The 2pσ level of LiHe⁴⁺ at R = 6 bohr

An electron in ℝ³ has H = −½Δ − 3/r_A − 2/r_B in atomic units, with A and B fixed 6 apart. In ξ = (r_A+r_B)/6 and η = (r_B−r_A)/6, 2pσ has axial angular momentum m = 0, no node in ξ and one node in η. We enclose the 2pσ eigenvalue E.

Bounds are rounded outwards (lower ones down, upper ones up). Gaps and percentages come from the printed numbers, unless stated otherwise.

At R = 0 the level is the 2p state of charge 5, at −25/8. 1sσ and 2pσ never cross, so at large R they end at −9/2 (n = 1 on A) and −2 (n = 1 on B), 2pσ with parabolic numbers n₁ = 0, n₂ = 0. The multipole series −2 − 3/R estimates −2.5000, without proof.

With E = −(1/18)p², 2r_Ar_B(H−E) splits into
X = −∂(ξ²−1)∂ + p²(ξ²−1) − 30ξ on ξ > 1 and Y = −∂(1−η²)∂ + p²(1−η²) − 6η on |η| < 1.
Let α be X's lowest eigenvalue, and β Y's second. Both grow with p, and they cancel at the p of 2pσ. So any p and λ with α ≥ λ ≥ −β prove E ≥ −(1/18)p², and the reverse inequalities prove the reverse.

For a lower bound take p = 6.8 and λ = −17.7, and put ν = 30/2p = 75/34 and x = 13.6(ξ−1). Expand in Laguerre functions, f = e^(−x/2) Σ cₖLₖ(x). X is the diagonal 27.2(k+1/2) − ν(ν−1) − 30, plus D†D with D = x d/dx + x/2 − 41/34. D†D is a sum of squares that link neighbouring k. Dropping the squares that reach k ≥ 2 can only lower X + 17.7. It leaves a diagonal tail ≥ 53.0 and this form, exact in the proof and rounded here:
−1.360c₀² + 25.84c₁² + (1.206c₀ + c₁)².
Gaussian elimination, here and below on the exact form, gives the pivots 0.0941 (c₀), 11.4 (c₁). Each negative one counts an eigenvalue under λ, and with no negative pivot, α ≥ −17.7.

On series Σ (2l+1)uₗPₗ(η) of Legendre polynomials, Y − 17.7 has the form Σ [(2l+1)(l²+l−23.7)uₗ² + 6(l+1)(uₗ−uₗ₊₁)² + 46.24(l+1)(l+2)(uₗ−uₗ₊₂)²/(2l+3)]. Dropping the squares that reach l ≥ 7 leaves a tail ≥ 32.3 and this symmetric 7×7 band matrix:
l | diagonal | to l+1 | to l+2 | pivot
0 | 13.13 | −6 | −30.83 | 13.1
1 | 8.388 | −12 | −55.49 | 5.65
2 | 51.60 | −18 | −79.27 | −141
3 | 118.3 | −24 | −102.8 | 106
4 | 226.1 | −30 | −126.1 | 111
5 | 238.1 | −36 | – | 54.7
6 | 400.0 | – | – | 158
With one negative pivot, β ≥ 17.7 and E ≥ −(1/18)(6.8)² ≥ −2.569.

For an upper bound keep every square, but set the coefficients with k ≥ 2 or l ≥ 7 to zero, which can only raise α and β. At p = 6.7, λ = −17.89 and ν = 150/67, X + 17.89 gives
−1.483c₀² + 25.32c₁² + (1.239c₀ + c₁)² + (0.2388c₁)²,
with pivots 0.0512 (c₀), −3.60 (c₁), so α < −17.89. Y − 17.89 gives Σ [(2l+1)(l²+l−23.89)uₗ² + 6(l+1)(uₗ−uₗ₊₁)² + 44.89(l+1)(l+2)(uₗ−uₗ₊₂)²/(2l+3)]:
l | diagonal | to l+1 | to l+2 | pivot
0 | 12.04 | −6 | −29.93 | 12.0
1 | 6.198 | −12 | −53.87 | 3.21
2 | 47.43 | −18 | −76.95 | −253
3 | 112.4 | −24 | −99.76 | 81.5
4 | 218.4 | −30 | −122.4 | 67.9
5 | 378.0 | −36 | – | 59.0
6 | 603.4 | – | – | −122
With 2 negative pivots, β < 17.89 and E < −2.493.

Keeping N Laguerre and L Legendre terms, and tuning p, gives these bounds on E. The spreads are the distances between the two bounds on α, and on β, at the true p.
N | L | α spread | β spread | lower | upper | gap/(−E) | time
0 | 0 | – | – | −16.0 | none | – | 5 ms
2 | 3 | 0.0001 | 17 | −8.17 | −2.00 | 247% | 8 ms
2 | 5 | 0.0001 | 4 | −3.59 | −2.43 | 46% | 7 ms
2 | 7 | 0.0001 | 0.3 | −2.544 | −2.497 | 1.9% | 8 ms
2 | 9 | 0.0001 | 0.005 | −2.50191 | −2.50096 | 0.038% | 7 ms
2 | 11 | 0.0001 | 6×10⁻⁵ | −2.501057 | −2.501027 | 0.0012% | 8 ms
3 | 13 | 9×10⁻⁸ | 3×10⁻⁷ | −2.501029285 | −2.501029219 | 2.6×10⁻⁶% | 8 ms
The first row, with no squares, solves 2p + 15/p − 225/p² = 34. With long cuts but one whole group of squares omitted, the bound is −10.6 without p²(1−η²) (324% too low), −4.92 without 6(1−η) (97% too low) and −2.72 without D†D (8.8% too low). The estimate −2.5000 was 0.041% too high.

Uncertified, the eigenfunctions of X and Y for 2pσ have ⟨ξ⟩ = 1.082, ⟨ξ²⟩ = 1.177, ⟨η⟩ = −0.915 and ⟨η²⟩ = 0.844. So ⟨1/r_A⟩ = (1/3)(1.082 − 0.915)/(1.177 − 0.844) = 0.167, ⟨1/r_B⟩ = (1/3)(1.082 + 0.915)/(1.177 − 0.844) = 2.00. Their unrounded values give ⟨−½Δ⟩ = 2.00 and, by the virial theorem, dE/dR = 0.084.

Stretching LiHe⁴⁺ in 2pσ, cuts that reach a gap of 0.01% before rounding give:
R | p | N | L | E
3 | 3.7 | 2 | 8 | [−3.0189, −3.0188]
6 | 6.7 | 2 | 10 | [−2.5012, −2.5010]
10 | 11 | 2 | 13 | [−2.3002, −2.3001]
15 | 16 | 2 | 15 | [−2.2002, −2.2000]
25 | 26 | 2 | 19 | [−2.1201, −2.1199]
50 | 51 | 2 | 26 | [−2.0602, −2.0599]